Which occupied and virtual blocks of T1 and T2 matter: 6 electrons in 6 orbitals of CoH₂⁺ with its Co–H3 bond stretched to 1.80 Å

CoH₂⁺, bent to 120°, with its Co–H3 bond stretched from 1.55 to 1.80 Å. It lies in the xy plane. Bond lengths in Å: Co–H2 1.55. We keep 6 electrons in 6 localized ROHF/def2-SVP orbitals of the quintet, and freeze the other 22. Filled in the mean field: 1 = σ(Co–H2). Half filled: 2 = s(H3), 3 = dyz(Co), 4 = dxz(Co), 5 = d(Co). Empty: 6 = σ*(Co–H2).

H = Σ h_pq E_pq + ½ Σ (pq|rs)(E_pq E_rs − δ_qr E_ps), where E_pq = a_p†a_q + b_p†b_q, and a and b annihilate up and down electrons. Our bounds are for this finite model, defined by these rounded integrals, with h_pq = h_qp, (pq|rs) = (qp|rs) = (rs|pq) and all others zero. Repulsion integrals under 3 were replaced by their mean field. All energies are in millihartree.
h11 = −2544, h22 = −2232, h33 = −3880, h44 = −3845, h55 = −3803, h66 = −1963, h12 = −17, h15 = 302, h16 = −29, h25 = −12, h26 = −100, h34 = 3, h56 = 111
(11|11) = 486, (11|22) = 244, (11|33) = 389, (11|44) = 379, (11|55) = 387, (11|66) = 340, (22|22) = 568, (22|33) = 328, (22|44) = 324, (22|55) = 330, (22|66) = 276, (33|33) = 994, (33|44) = 916, (33|55) = 897, (33|66) = 353, (44|44) = 992, (44|55) = 889, (44|66) = 352, (55|55) = 943, (55|66) = 351, (66|66) = 308
(12|12) = 34, (13|13) = 7, (14|14) = 4, (15|15) = 20, (16|16) = 75, (23|23) = 3, (25|25) = 4, (26|26) = 39, (34|34) = 39, (35|35) = 36, (36|36) = 4, (45|45) = 38, (46|46) = 5, (56|56) = 10
(11|12) = −62, (11|15) = −6, (11|16) = −95, (11|25) = −4, (11|26) = 38, (11|34) = −4, (11|56) = −17, (22|12) = 70, (22|15) = −13, (22|25) = 13, (22|26) = −84, (22|34) = 5, (22|56) = −12, (33|15) = −94, (33|16) = 40, (33|25) = −5, (33|26) = 20, (33|56) = −46, (44|12) = 5, (44|15) = −89, (44|16) = 43, (44|25) = −6, (44|26) = 19, (44|56) = −41, (55|12) = 3, (55|15) = −99, (55|16) = 37, (55|25) = −6, (55|26) = 19, (55|56) = −48, (66|12) = −16, (66|15) = −9, (66|16) = −36, (66|26) = 12, (66|56) = −10
(12|15) = −4, (12|16) = 31, (12|25) = 4, (12|26) = −24, (13|35) = −7, (13|36) = 3, (14|45) = −4, (14|46) = 3, (15|16) = −13, (15|56) = 9, (16|26) = −14, (16|56) = 6, (24|35) = 3, (25|26) = −5, (26|56) = −3, (45|46) = −3

We want the energy E of the lowest quintet to within 0.1, using only some blocks of the three-index conditions. A block takes each factor from one class of the mean field's orbitals: occupied (o), {1}; singly occupied (s), {2,3,4,5}; virtual (v), {6}. The variational 2-RDM (two-electron reduced density matrix) lower bound, or bootstrap, is a semidefinite program. Its unknowns are the one- and two-body moments (expectation values), and it minimizes ⟨H⟩ under conditions that the true state meets. The moments that it finds, the minimizer, need not be those of any state. They can be taken real, and averaged over spin rotations and the changes of orbitals' signs that leave H unchanged. For an open shell, averaging over rotations makes the program smaller but the bound weaker. We start with the sum rules ⟨N⟩ = 6, ⟨E_pq N⟩ = 6⟨E_pq⟩ and ⟨S²⟩ = 6, and with ⟨O†O⟩ ≥ 0 for every O that removes two electrons (the P condition), adds two (Q) or moves one (G). At each step we try further conditions, shortlist them, and from that list keep the cheapest that meets the target, or else the cheapest that gains at least three quarters as much as the best. A new block can be a matrix of its own, or share one with other blocks, which adds the entries between them. If it joins the last matrix that we kept, we count only the rise in cost.

For orbital 1, say, α1 = a1†a1, β1 = b1†b1, α1′ = 1 − α1, n1 = E11, m1 = 2 − n1, q1 = n1 − 1, S1 is its spin, and s1 and d1 project on single and double occupation. A configuration lists the number of electrons in each orbital. The upper bound comes from a trial state, here the lowest quintet eigenvector, at −12077.814. Its main configurations, with their weights rounded down, are 211110 96.6%, 111111 1.2%, 011112 0.97%, 121110 0.70%, 021111 0.32%, 101112 0.03%. Numbers are computed in floating point unless they are called proved. Proved bounds are rounded outwards. Unproved energies and gains can be off by 1 in their last digit, as we round them so that they add up. Working uses the printed numbers, an expectation value given without working uses the unrounded moments, and a 0 may be a small number rounded.

Step 1. P, Q and G give −12081.096, which leaves a gap of 3.282. We show a few of the moments, rounded, in units of 10⁻⁴. We mostly pick ones that differ a lot from the trial state's, or that a test below depends on.
moment | meaning | trial state | minimizer
m1n6 | holes in σ(Co–H2) times electrons in σ*(Co–H2) | 597 | 922
S1·S2 | spin correlation of σ(Co–H2) and s(H3) | −12 | −145
S1·S3 | spin correlation of σ(Co–H2) and dyz(Co) | 49 | 159
S1·S4 | spin correlation of σ(Co–H2) and dxz(Co) | 49 | 165
S2·S6 | spin correlation of s(H3) and σ*(Co–H2) | −59 | −206
E21 | an electron from σ(Co–H2) to s(H3) | 902 | 1142
E62 | an electron from s(H3) to σ*(Co–H2) | 263 | 433
Against the trial state, the minimizer changes the terms of H that move no electrons by +11.92. Among the others, it saves most on moving an electron from s(H3) to σ*(Co–H2) (−4.33), then an electron from σ(Co–H2) to s(H3) (−2.61), then an electron from σ(Co–H2) to σ*(Co–H2) (−2.38).

To find the numbered tests, we scan thousands of simple three-index inequalities at the minimizer, and pick a few that it breaks, favouring short ones with a large estimated gain.

Erdahl's T1 condition is ⟨O†O + OO†⟩ ≥ 0 for any sum O of products of three annihilators. The three-body terms cancel.
(1) This tests the spins and occupations of σ(Co–H2), dxz(Co) and σ*(Co–H2) with the T1 operators u = a1b4a6, v = a1a4b6 and w = b1a4a6, writing (u,v) for ⟨u†v + vu†⟩.
(u,u) = ⟨α1β4α6 + α1′β4′α6′⟩ = ⟨α1′ − α1′β4 − α1′α6 + β4α6⟩ = 344 − 226 − 230 + 82 = −30, which is already impossible
(v,v) = ⟨α1α4β6 + α1′α4′β6′⟩ = ⟨α1′ − α1′α4 − α1′β6 + α4β6⟩ = 344 − 116 − 231 + 82 = 79
(w,w) = ⟨β1α4α6 + β1′α4′α6′⟩ = ⟨β1′ − β1′α4 − β1′α6 + α4α6⟩ = 344 − 226 − 231 + 162 = 49
(u,v) = ⟨−a4†b6†b4a6⟩ = 80
(u,w) = ⟨−a1†b4†b1a4⟩ = 110
(v,w) = ⟨−a1†b6†b1a6⟩ = 1
For O = 2u − v − w, (O,O) = 4(−30) + 79 + 49 − 4(80) − 4(110) + 2(1) = −750, which is impossible. The trial state gives 56.

T2 is like T1, but for products of a creator followed by two annihilators.
A condition's cost is its number of Lagrange multipliers: one for an equation or inequality, and r(r + 1)/2 for each spin block with r rows, which makes 2034 for P, Q and G. Its least eigenvalue is that of its matrix at the current minimizer, in the moments' units, with a row for each distinct product of operators. Its gain is the rise in the bound when we add it and solve again.
condition | cost | least eigenvalue | gain
T1 on oos | 10 | 4822 | 0.000
T1 on oov | 1 | 8.5 | 0.000
T1 on oss | 157 | −35 | 0.101
T1 on osv | 46 | −128 | 1.114
T1 on ovv | 1 | 91 | 0.000
T1 on sss | 220 | −5.7 | 0.037
T1 on ssv | 157 | −17 | 0.026
T1 on svv | 10 | 4816 | 0.000
T2 on o†oo | 1 | 9656 | 0.000
T2 on o†os | 46 | −99 | 0.188
T2 on o†ov | 4 | 120 | 0.000
T2 on o†ss | 157 | −5.7 | 0.004
T2 on o†sv | 46 | 4724 | 0.000
T2 on o†vv | 1 | 9831 | 0.000
T2 on s†oo | 10 | 4834 | 0.000
T2 on s†os | 664 | −25 | 0.039
T2 on s†ov | 46 | −129 | 0.782
T2 on s†ss | 2380 | −4.1 | 0.013
T2 on s†sv | 664 | −23 | 0.040
T2 on s†vv | 10 | 4904 | 0.000
T2 on v†oo | 1 | 9748 | 0.000
T2 on v†os | 46 | 4743 | 0.000
T2 on v†ov | 4 | 37 | 0.000
T2 on v†ss | 157 | −35 | 0.092
T2 on v†sv | 46 | −123 | 0.709
T2 on v†vv | 1 | 247 | 0.000
We keep T1 on osv, and the gap falls to 2.168.

Step 2.
moment | meaning | trial state | minimizer
m1 | holes in σ(Co–H2) | 465 | 660
s2 | s(H3) singly occupied | 9891 | 9812
E61 | an electron from σ(Co–H2) to σ*(Co–H2) | 310 | 257
E65 | an electron from d(Co) to σ*(Co–H2) | 61 | 194
E65n6 | an electron from d(Co) to σ*(Co–H2), times electrons in σ*(Co–H2) | −8 | −90

(2) This tests the amplitude for moving an electron from d(Co) to σ*(Co–H2) with the T2 operators u = b6†a5b5, v = b6†b5a6 and w = β6a5.
(u,u) = ⟨α5β5β6′ + α5′β5′β6⟩ = ⟨β6 + α5β5 − α5β6 − β5β6⟩ = 231 + 29 − 126 − 149 = −15, which is already impossible
(v,v) = ⟨β5α6β6′ + β5′α6′β6⟩ = ⟨β6 + β5α6 − β5β6 − α6β6⟩ = 231 + 126 − 149 − 174 = 34
(w,w) = ⟨α5β6 + α5′β6⟩ = ⟨β6⟩ = 231
(u,v) = ⟨−a6†a5β5 + a6†a5β6⟩ = −16 + (−45) = −61
(u,w) = ⟨−b6†b5α5⟩ = −16
(v,w) = ⟨a5†b6†b5a6⟩ = −23
For O = 5u + 3v + w, (O,O) = 25(−15) + 9(34) + 231 + 30(−61) + 10(−16) + 6(−23) = −1966, which is impossible. The trial state gives 649.

(3) This tests the amplitude for moving an electron from d(Co) to σ*(Co–H2) with the T1 operators u = a1a5b5, v = a1a5b6 and w = a1b5a6.
(u,u) = ⟨α1α5β5 + α1′α5′β5′⟩ = ⟨α1′ − α1′α5 − α1′β5 + α5β5⟩ = 330 − 180 − 199 + 29 = −20, which is already impossible
(v,v) = ⟨α1α5β6 + α1′α5′β6′⟩ = ⟨α1′ − α1′α5 − α1′β6 + α5β6⟩ = 330 − 180 − 213 + 126 = 63
(w,w) = ⟨α1β5α6 + α1′β5′α6′⟩ = ⟨α1′ − α1′β5 − α1′α6 + β5α6⟩ = 330 − 199 − 206 + 126 = 51
(u,v) = ⟨−b6†b5α1′ + b6†b5α5⟩ = −(−10) + 16 = 26
(u,w) = ⟨a6†a5α1′ − a6†a5β5⟩ = −35 − 16 = −51
(v,w) = ⟨−a5†b6†b5a6⟩ = 23
For O = 2u − v + w, (O,O) = 4(−20) + 63 + 51 − 4(26) + 4(−51) − 2(23) = −320, which is impossible. The trial state gives 26.6.

From here on we list a block on its own only if its least eigenvalue is negative, and among the six lowest for single blocks. We try only a few shared matrices: up to five that add a block to the last matrix that we kept and, from step 3, up to two that pair new blocks of the other type, T1 or T2. Where there are more to choose from, we compare their least eigenvalues, and favour low ones. We solve with 30 conditions, and list 11.
condition | cost | least eigenvalue | gain
T1 on oss | 157 | −22 | 0.034
T1 on ssv | 157 | −27 | 0.054
T2 on o†ss | 157 | −30 | 0.030
T2 on s†os | 664 | −25 | 0.037
T2 on s†sv | 664 | −22 | 0.031
T2 on v†sv | 46 | −19 | 0.016
T1 on osv and oov in one matrix | 9 | −23 | 0.045
T1 on osv and oss in one matrix | 309 | −74 | 0.385
T1 on osv and ovv in one matrix | 9 | −19 | 0.053
T1 on osv and sss in one matrix | 396 | −31 | 0.112
T1 on osv and ssv in one matrix | 309 | −44 | 0.305
The last addition has raised the gain of T1 on ssv from 0.026 to 0.054. We keep T1 on osv and oss in one matrix, and the gap falls to 1.783.

Step 3.
moment | meaning | trial state | minimizer
d6 | σ*(Co–H2) doubly occupied | 104 | 165
m1 | holes in σ(Co–H2) | 465 | 634
s2 | s(H3) singly occupied | 9891 | 9824
q2n6 | excess electrons in s(H3) times electrons in σ*(Co–H2) | 25 | −52
E61 | an electron from σ(Co–H2) to σ*(Co–H2) | 310 | 247

(4) This tests the amplitude for moving an electron from s(H3) to σ*(Co–H2) with the T2 operators u = b6†a2a6, v = b2†a1a6 and w = b6†a1a6.
(u,u) = ⟨α2α6β6′ + α2′α6′β6⟩ = ⟨β6 + α2α6 − α2β6 − α6β6⟩ = 223 + 67 − 130 − 165 = −5, which is already impossible
(v,v) = ⟨α1β2′α6 + α1′β2α6′⟩ = ⟨α6 + α1′β2 − α1′α6 − β2α6⟩ = 223 + 175 − 196 − 130 = 72
(w,w) = ⟨α1α6β6′ + α1′α6′β6⟩ = ⟨α6 − α1′α6 + α1′β6 − α6β6⟩ = 223 − 196 + 204 − 165 = 66
(u,v) = ⟨−a1†b6†b2a2⟩ = −9
(u,w) = ⟨a2†a1α6 − a2†a1β6⟩ = 23 − 13 = 10
(v,w) = ⟨b6†b2α1′ − b6†b2α6⟩ = 67 − 10 = 57
For O = 2u + v − w, (O,O) = 4(−5) + 72 + 66 + 4(−9) − 4(10) − 2(57) = −72, which is impossible. The trial state gives 190.

(5) This tests the amplitude for moving two electrons from σ(Co–H2) to s(H3) and σ*(Co–H2) with the T1 operators u = a2b2a6 and v = a1b1a2.
(u,u) = ⟨α2β2α6 + α2′β2′α6′⟩ = ⟨1 − α2 − β2 − α6 + α2β2 + α2α6 + β2α6⟩ = 10000 − 5079 − 5079 − 223 + 167 + 67 + 130 = −17, which is already impossible
(v,v) = ⟨α1β1α2 + α1′β1′α2′⟩ = ⟨α2 + α1′β1′ − α1′α2 − β1′α2⟩ = 5079 + 166 − 187 − 175 = 4883
(u,v) = ⟨−a6†b2†b1a1⟩ = 271
For O = 17u − v, (O,O) = 289(−17) + 4883 − 34(271) = −9244, which is impossible. The trial state gives 436.

We solve with 31 conditions, and list 13.
condition | cost | least eigenvalue | gain
T1 on oov | 1 | −11 | 0.018
T1 on sss | 220 | −4.7 | 0.015
T1 on ssv | 157 | −18 | 0.040
T2 on s†ss | 2380 | −3.0 | 0.005
T2 on s†sv | 664 | −5.3 | 0.004
T2 on v†sv | 46 | −14 | 0.007
T1 on osv, oss and oov in one matrix | 25 | −23 | 0.122
T1 on osv, oss and ovv in one matrix | 25 | −8.8 | 0.028
T1 on osv, oss and sss in one matrix | 740 | −31 | 0.110
T1 on osv, oss and ssv in one matrix | 601 | −76 | 0.736
T1 on osv, oss and svv in one matrix | 106 | −19 | 0.087
T2 on s†os and s†sv in one matrix | 2608 | −75 | 0.368
T2 on s†ss and v†sv in one matrix | 3034 | −67 | 0.238
We keep T1 on osv, oss and ssv in one matrix, and the gap falls to 1.047.

Step 4.
moment | meaning | trial state | minimizer
m1 | holes in σ(Co–H2) | 465 | 561
m1n6 | holes in σ(Co–H2) times electrons in σ*(Co–H2) | 597 | 693
S2·S6 | spin correlation of s(H3) and σ*(Co–H2) | −59 | −81
E61 | an electron from σ(Co–H2) to σ*(Co–H2) | 310 | 225
E21E61 | electrons from σ(Co–H2) to s(H3) and from σ(Co–H2) to σ*(Co–H2) | −555 | −556
Against the trial state, the minimizer changes the terms of H that move no electrons by +2.93. Among the others, it saves most on moving an electron from σ(Co–H2) to σ*(Co–H2) (−1.29), then an electron from s(H3) to σ*(Co–H2) (−0.88), then a pair from σ(Co–H2) to σ*(Co–H2) (−0.54).

(6) This tests the amplitude for moving two electrons from σ(Co–H2) to s(H3) and σ*(Co–H2) with the T1 operators u = a1b1a6 and v = a2a6b6.
(u,u) = ⟨α1β1α6 + α1′β1′α6′⟩ = ⟨α6 + α1′β1′ − α1′α6 − β1′α6⟩ = 204 + 148 − 166 − 181 = 5
(v,v) = ⟨α2α6β6 + α2′α6′β6′⟩ = ⟨1 − α2 − α6 − β6 + α2α6 + α2β6 + α6β6⟩ = 10000 − 5064 − 204 − 204 + 77 + 131 + 123 = 4859
(u,v) = ⟨−a2†b6†b1a1⟩ = 278
For O = 17u − v, (O,O) = 289(5) + 4859 − 34(278) = −3148, which is impossible. The trial state gives 421.

We solve with 30 conditions, and list 11.
condition | cost | least eigenvalue | gain
T1 on sss | 220 | −6.5 | 0.020
T2 on s†os | 664 | −0.20 | 0.000
T2 on s†ss | 2380 | −8.0 | 0.013
T2 on s†sv | 664 | −0.75 | 0.000
T1 on osv, oss, ssv and oos in one matrix | 170 | −15 | 0.147
T1 on osv, oss, ssv and oov in one matrix | 41 | −13 | 0.057
T1 on osv, oss, ssv and ovv in one matrix | 41 | −4.3 | 0.006
T1 on osv, oss, ssv and sss in one matrix | 1084 | −34 | 0.225
T1 on osv, oss, ssv and svv in one matrix | 170 | −15 | 0.121
T2 on s†ss and v†sv in one matrix | 3034 | −16 | 0.039
T2 on s†ss and s†sv in one matrix | 5476 | −15 | 0.034
We keep T1 on osv, oss, ssv and sss in one matrix, and the gap falls to 0.822.

Step 5.
moment | meaning | trial state | minimizer
m1 | holes in σ(Co–H2) | 465 | 542
m1n6 | holes in σ(Co–H2) times electrons in σ*(Co–H2) | 597 | 672
S2·S6 | spin correlation of s(H3) and σ*(Co–H2) | −59 | −78
E61 | an electron from σ(Co–H2) to σ*(Co–H2) | 310 | 231
E21m1 | an electron from σ(Co–H2) to s(H3), times holes in σ(Co–H2) | 73 | 65

(7) This tests the amplitude for moving two electrons from σ(Co–H2) to s(H3) and σ*(Co–H2) with the T1 operators u = a1b1a6, v = b1a2a6 and w = a2a6b6.
(u,u) = ⟨α1β1α6 + α1′β1′α6′⟩ = ⟨α6 + α1′β1′ − α1′α6 − β1′α6⟩ = 8
(v,v) = ⟨β1α2α6 + β1′α2′α6′⟩ = ⟨β1′ − β1′α2 − β1′α6 + α2α6⟩ = 7
(w,w) = ⟨α2α6β6 + α2′α6′β6′⟩ = ⟨1 − α2 − α6 − β6 + α2α6 + α2β6 + α6β6⟩ = 4869
(u,v) = ⟨a2†a1β1′ − a2†a1α6⟩ = 3
(u,w) = ⟨−a2†b6†b1a1⟩ = 282
(v,w) = ⟨−b6†b1 + b6†b1α2 + b6†b1α6⟩ = 133
For O = 14u + 4v − w, (O,O) = 196(8) + 16(7) + 4869 + 112(3) − 28(282) − 8(133) = −2075, which is impossible. The trial state gives 374.

We solve with 28 conditions, and list 6.
condition | cost | least eigenvalue | gain
T1 on osv, oss, ssv, sss and oos in one matrix | 250 | −12 | 0.165
T1 on osv, oss, ssv, sss and oov in one matrix | 61 | −8.5 | 0.064
T1 on osv, oss, ssv, sss and ovv in one matrix | 61 | −4.2 | 0.015
T1 on osv, oss, ssv, sss and svv in one matrix | 250 | −13 | 0.113
T2 on s†ss and v†sv in one matrix | 3034 | −15 | 0.025
T2 on o†ss and s†ss in one matrix | 3705 | −1.9 | 0.002
We keep T1 on osv, oss, ssv, sss and oos in one matrix, and the gap falls to 0.657.

Step 6.
moment | meaning | trial state | minimizer
m1 | holes in σ(Co–H2) | 465 | 533
m1n6 | holes in σ(Co–H2) times electrons in σ*(Co–H2) | 597 | 654
S2·S6 | spin correlation of s(H3) and σ*(Co–H2) | −59 | −78
E62 | an electron from s(H3) to σ*(Co–H2) | 263 | 285
E21m1 | an electron from σ(Co–H2) to s(H3), times holes in σ(Co–H2) | 73 | 65

(8) This tests the amplitude for moving an electron from σ(Co–H2) to σ*(Co–H2) with the T1 operators u = a1b1a6, v = a1a6b6 and w = b1a2a6.
(u,u) = ⟨α1β1α6 + α1′β1′α6′⟩ = ⟨α6 + α1′β1′ − α1′α6 − β1′α6⟩ = 10
(v,v) = ⟨α1α6β6 + α1′α6′β6′⟩ = ⟨α1′ − α1′α6 − α1′β6 + α6β6⟩ = 57
(w,w) = ⟨β1α2α6 + β1′α2′α6′⟩ = ⟨β1′ − β1′α2 − β1′α6 + α2α6⟩ = 9
(u,v) = ⟨b6†b1α1′ − b6†b1α6⟩ = −25
(u,w) = ⟨a2†a1β1′ − a2†a1α6⟩ = −1
(v,w) = ⟨a1†b6†b1a2⟩ = −8
For O = 2u + v + w, (O,O) = 4(10) + 57 + 9 + 4(−25) + 4(−1) + 2(−8) = −14, which is impossible. The trial state gives 29.

We solve with 26 conditions, and list 5.
condition | cost | least eigenvalue | gain
T1 on osv, oss, ssv, sss, oos and oov in one matrix | 65 | −8.8 | 0.101
T1 on osv, oss, ssv, sss, oos and ovv in one matrix | 65 | −4.5 | 0.019
T1 on osv, oss, ssv, sss, oos and svv in one matrix | 266 | −11 | 0.108
T2 on s†ss and v†sv in one matrix | 3034 | −13 | 0.017
T2 on o†ss and s†ss in one matrix | 3705 | −2.3 | 0.005
We keep T1 on osv, oss, ssv, sss, oos and oov in one matrix, and the gap falls to 0.556.

Step 7.
moment | meaning | trial state | minimizer
m1 | holes in σ(Co–H2) | 465 | 520
m1n6 | holes in σ(Co–H2) times electrons in σ*(Co–H2) | 597 | 646
S2·S6 | spin correlation of s(H3) and σ*(Co–H2) | −59 | −81
E62 | an electron from s(H3) to σ*(Co–H2) | 263 | 289
E21m1 | an electron from σ(Co–H2) to s(H3), times holes in σ(Co–H2) | 73 | 61
Against the trial state, the minimizer changes the terms of H that move no electrons by +1.78. Among the others, it saves most on moving an electron from s(H3) to σ*(Co–H2) (−0.75), then an electron from σ(Co–H2) to σ*(Co–H2) (−0.57), then two electrons from σ(Co–H2) to d(Co) and σ*(Co–H2) (−0.33).

(9) This tests the amplitude for moving two electrons from σ(Co–H2) to s(H3) and σ*(Co–H2) with the T1 operators u = a1b1a6, v = a1b2a6 and w = a2a6b6.
(u,u) = ⟨α1β1α6 + α1′β1′α6′⟩ = ⟨α6 + α1′β1′ − α1′α6 − β1′α6⟩ = 16
(v,v) = ⟨α1β2α6 + α1′β2′α6′⟩ = ⟨α1′ − α1′β2 − α1′α6 + β2α6⟩ = 77
(w,w) = ⟨α2α6β6 + α2′α6′β6′⟩ = ⟨1 − α2 − α6 − β6 + α2α6 + α2β6 + α6β6⟩ = 4871
(u,v) = ⟨−b2†b1α1′ + b2†b1α6⟩ = −15
(u,w) = ⟨−a2†b6†b1a1⟩ = 282
(v,w) = ⟨−a2†b6†b2a1⟩ = −435
For O = 13u − 3v − w, (O,O) = 169(16) + 9(77) + 4871 − 78(−15) − 26(282) + 6(−435) = −504, which is impossible. The trial state gives 185.

We solve with 24 conditions, and list 4.
condition | cost | least eigenvalue | gain
T1 on osv, oss, ssv, sss, oos, oov and ovv in one matrix | 66 | −9.8 | 0.096
T1 on osv, oss, ssv, sss, oos, oov and svv in one matrix | 270 | −13 | 0.166
T2 on s†ss and v†sv in one matrix | 3034 | −9.7 | 0.009
T2 on o†ss and s†ss in one matrix | 3705 | −1.3 | 0.002
We keep T1 on osv, oss, ssv, sss, oos, oov and svv in one matrix, and the gap falls to 0.390.

We stop here, at our limit of seven steps.

T2′ extends T2 by letting each of its two squares add its own single annihilators, on any of the same orbitals, to O.
These seven additions cost 2625, and fall short of the target. For comparison, P, Q and G would leave 0.380 with all of T1 at a cost of 2695, or 0.017 with all of T2′ at a cost of 30201.

For the member of the multiplet with Sz = S, which S₊ annihilates, instead of the average over rotations, P, Q and G alone would cost 5772 and leave an energy gap of 0.000.

For the conditions that we kept, the Lagrange multipliers write H as a constant plus terms with nonnegative expectation values (a sum-of-squares certificate, too long to print). Rounding them and the trial state, checking in exact arithmetic and rounding the result outwards proves −12078.204 ≤ E ≤ −12077.813.
Evaluating the certificate in the trial state shows where the remaining gap is, rounded so as to add up: 0.012 in P, 0.007 in Q, 0.285 in G and 0.086 in T1 on osv, oss, ssv, sss, oos, oov and svv in one matrix.